Bounds on ground-state correlations in the spinless t–V model on a chain with four-rings and four sites per cell at n = 3/8

Spinless fermions move on an infinite one-dimensional lattice with sites A, B, C and D in each cell. Each cell's bonds, with the far end's cell offset in brackets, are of four types:
  α: A–B, A–D
  β: B–C, C–D
  γ: A–C(1)
  δ: C–C(1)
Coordination numbers are 3 for A, 2 for B and D, and 5 for C.

  H = Σ_bonds [−t T_ij + V n_i n_j],

with T_ij = c†_i c_j + h.c. and n_i = c†_i c_i. Here t = 1 and V = 6. There are n = 3/8 fermions per site, or 3/2 per cell, and e is the ground-state energy per site. What can be proved about ⟨n(A0) n(B0)⟩ and ⟨n(A0)⟩ and about other local means, in any ground state averaged over the translations and point symmetries of H? Sites are named by position, so B1 is site B of cell 1.

Bounds and proved ranges are rounded outwards (lower ends down, upper ends up). Percentages and ratios come from the printed numbers.

The state's expectation values (moments) have the given density, and obey four more kinds of constraint. Minimizing and maximizing a mean over all symmetric moments that do so is a semidefinite program, whose dual certifies the range.

Positivity: ⟨O†O⟩ ≥ 0 for every O on one bond, and for all linear combinations of the following. Operators are taken from windows: those of radius 0 to 3, counted in bonds, around the sites C0 C1 hold 2, 10, 18 and 26 sites. The largest supplies c_i. That of radius 1 supplies n_i; c†_i c_j; c_i c_j; ñ_i c_j. Here a pair i, j is a bond; ñ_i = n_i − ½. Adjoints are included. Positivity is also imposed for all O on the sites A0 A1 B1 C1 D1 C2. These involve 603 moments and give e ≥ −0.3470.

Energy: a ground state lies below every trial state. Uncorrelated sites, filled at random, have energy 81/64. A Hartree–Fock state in a doubled cell (densities that differ by up to 0.72 on equivalent sites) gives e ≤ −0.3193. A matrix-product state of bond dimension 16 gives e ≤ −0.3254. So the moments' energy is held below −0.3254.

Stationarity: ⟨[H, O]⟩ = 0 for every number-conserving O. A search among O of low degree gave 37 independent equations with no new moments, raising the bound to −0.3434. Of five simple examples, the three most violated without stationarity follow.
O = n_k c†_i c_j − h.c., with i = A0, j = B0, k = D0, gives after merging equivalent terms
  2⟨n(A0) n(B0)⟩ − 2⟨n(B0) n(D0)⟩ + ⟨n(B0) T(A0,C0)⟩ − ⟨n(A0) T(B0,D0)⟩ + 6⟨n(B0) T(A0,D0)⟩ − ⟨n(B0) T(D0,C1)⟩ − 6⟨n(B0) n(C0) T(A0,D0)⟩ + ⟨T(A0,B0) T(C0,D0)⟩ + 6⟨n(B0) n(C1) T(A0,D0)⟩ = 0.
From the best trial state's unrounded means these terms are about 0.02146, −0.91908, 0.01537, 0.01989, 0.79908, −0.06214, −0.00516, 0.01532 and 0.11526, which cancel to five decimals. Without stationarity, the moments found at the lowest and highest ⟨n(A0) n(B0)⟩ make it −0.46 and 0.65.
O = c†_i c_j − h.c., with i = B0, j = A0, gives after merging equivalent terms
  −2⟨n(A0)⟩ + 2⟨n(B0)⟩ − ⟨T(A0,C0)⟩ + ⟨T(B0,D0)⟩ + ⟨T(B0,C1)⟩ + 6⟨n(C0) T(A0,B0)⟩ − 6⟨n(B0) T(A0,D0)⟩ − 6⟨n(C1) T(A0,B0)⟩ = 0.
From the best trial state's unrounded means these terms are about −0.32, 1.21, −0.27, 0.21, 0.09, 0.03, −0.80 and −0.15, which cancel to two decimals. Without stationarity, the moments found at the lowest and highest ⟨n(A0) n(B0)⟩ make it 0.57 and −0.57.
O = c†_i c_j − h.c., with i = C1, j = A0, gives after merging equivalent terms
  −2⟨n(A0)⟩ + 2⟨n(C0)⟩ − ⟨T(A0,C0)⟩ − 2⟨T(A0,B1)⟩ + 2⟨T(B0,C1)⟩ − ⟨T(A0,C2)⟩ − 12⟨n(B0) T(A0,C1)⟩ + 6⟨n(C0) T(A0,C1)⟩ + 12⟨n(B1) T(A0,C1)⟩ + 6⟨n(C2) T(A0,C1)⟩ = 0.
From the best trial state's unrounded means these terms are about −0.32288, 0.26028, −0.26756, −0.03552, 0.18638, −0.00756, −0.31188, 0.00480, 0.45120 and 0.04272, with sum −0.00002. Without stationarity, the moments found at the lowest and highest ⟨n(A0) n(B0)⟩ make it 0.46 and −0.22.

Stability: the state is a ground state of H − μN for some chemical potential μ, so ⟨O†[H − μN, O]⟩ ≥ 0. This is imposed for linear combinations of one-site operators from the window of radius 1. Since μ is unknown, they have to conserve N. For Hermitian O it is the sum rule ⟨[O, [H, O]]⟩ ≥ 0:
  O = n(A0) gives 2⟨T(A0,B0)⟩ + ⟨T(A0,C1)⟩ ≥ 0.

The table has the proved ranges as constraints are added, and then as some are weakened again.
constraints | ⟨n(A0) n(B0)⟩ | ⟨n(A0)⟩ | seconds
single bonds and energy | 0.0000 to 0.2191 | 0.000 to 0.909 | <0.1
positivity and energy | 0.0004 to 0.0293 | 0.079 to 0.491 | 2
+ stationarity | 0.0044 to 0.0175 | 0.120 to 0.457 | 3
+ stability | 0.0044 to 0.0175 | 0.120 to 0.457 | 3
all four, with the mean-field ceiling −0.3193 | 0.0041 to 0.0198 | 0.111 to 0.483 | 3
no energy ceiling | 0.0000 to 0.4829 | 0.003 to 0.963 | 2
no energy ceiling and no stability | 0.0000 to 0.4832 | 0.002 to 0.963 | 2
For ⟨n(A0) n(B0)⟩, stationarity narrows the range by 55%. With no ceiling it is 37 times as wide. For ⟨n(A0)⟩, stationarity narrows the range by 18%. With no ceiling it is 2.8 times as wide.

With all constraints, the proved ranges are these, beside uncertified values.
mean | bonds apart | proved range | best trial state | mean field
⟨n(A0)⟩ | 0 | 0.120 to 0.457 | 0.161 | 0.155
⟨n(C0)⟩ | 0 | 0.084 to 0.333 | 0.130 | 0.122
⟨n(B0)⟩ | 0 | 0.373 to 0.616 | 0.604 | 0.611
⟨T(C0,C1)⟩ | 1 | 0.000 to 0.243 | 0.062 | 0.053
⟨T(A0,B0)⟩ | 1 | 0.273 to 0.457 | 0.394 | 0.389
⟨T(A0,C1)⟩ | 1 | 0.032 to 0.256 | 0.072 | 0.061
⟨T(B0,C0)⟩ | 1 | 0.182 to 0.386 | 0.330 | 0.325
⟨T(B0,C1)⟩ | 2 | −0.032 to 0.182 | 0.093 | 0.070
⟨n(A0) n(B0)⟩ | 1 | 0.0044 to 0.0175 | 0.0107 | 0.0093
⟨n(C0) n(C1)⟩ | 1 | 0.000 to 0.016 | 0.003 | 0.004
⟨n(A0) n(C1)⟩ | 1 | 0.000 to 0.019 | 0.004 | 0.006
⟨n(B0) n(C0)⟩ | 1 | 0.001 to 0.021 | 0.009 | 0.008
⟨n(B0) n(D0)⟩ | 2 | 0.248 to 0.499 | 0.460 | 0.471
⟨n(A0) n(B1)⟩ | 2 | 0.038 to 0.333 | 0.141 | 0.138
⟨n(A0) n(C2)⟩ | 2 | 0.000 to 0.299 | 0.033 | 0.031
⟨n(A0) n(C0)⟩ | 2 | 0.000 to 0.251 | 0.007 | 0.001

The ranges prove, for instance, ⟨n(B0)⟩ > ⟨n(C0)⟩ and ⟨T(A0,B0)⟩ > ⟨T(A0,C1)⟩. They exclude none of the mean-field values. The energy itself is known to 1.1% of the 1.5910 gained over the uncorrelated sites: −0.3434 ≤ e ≤ −0.3254.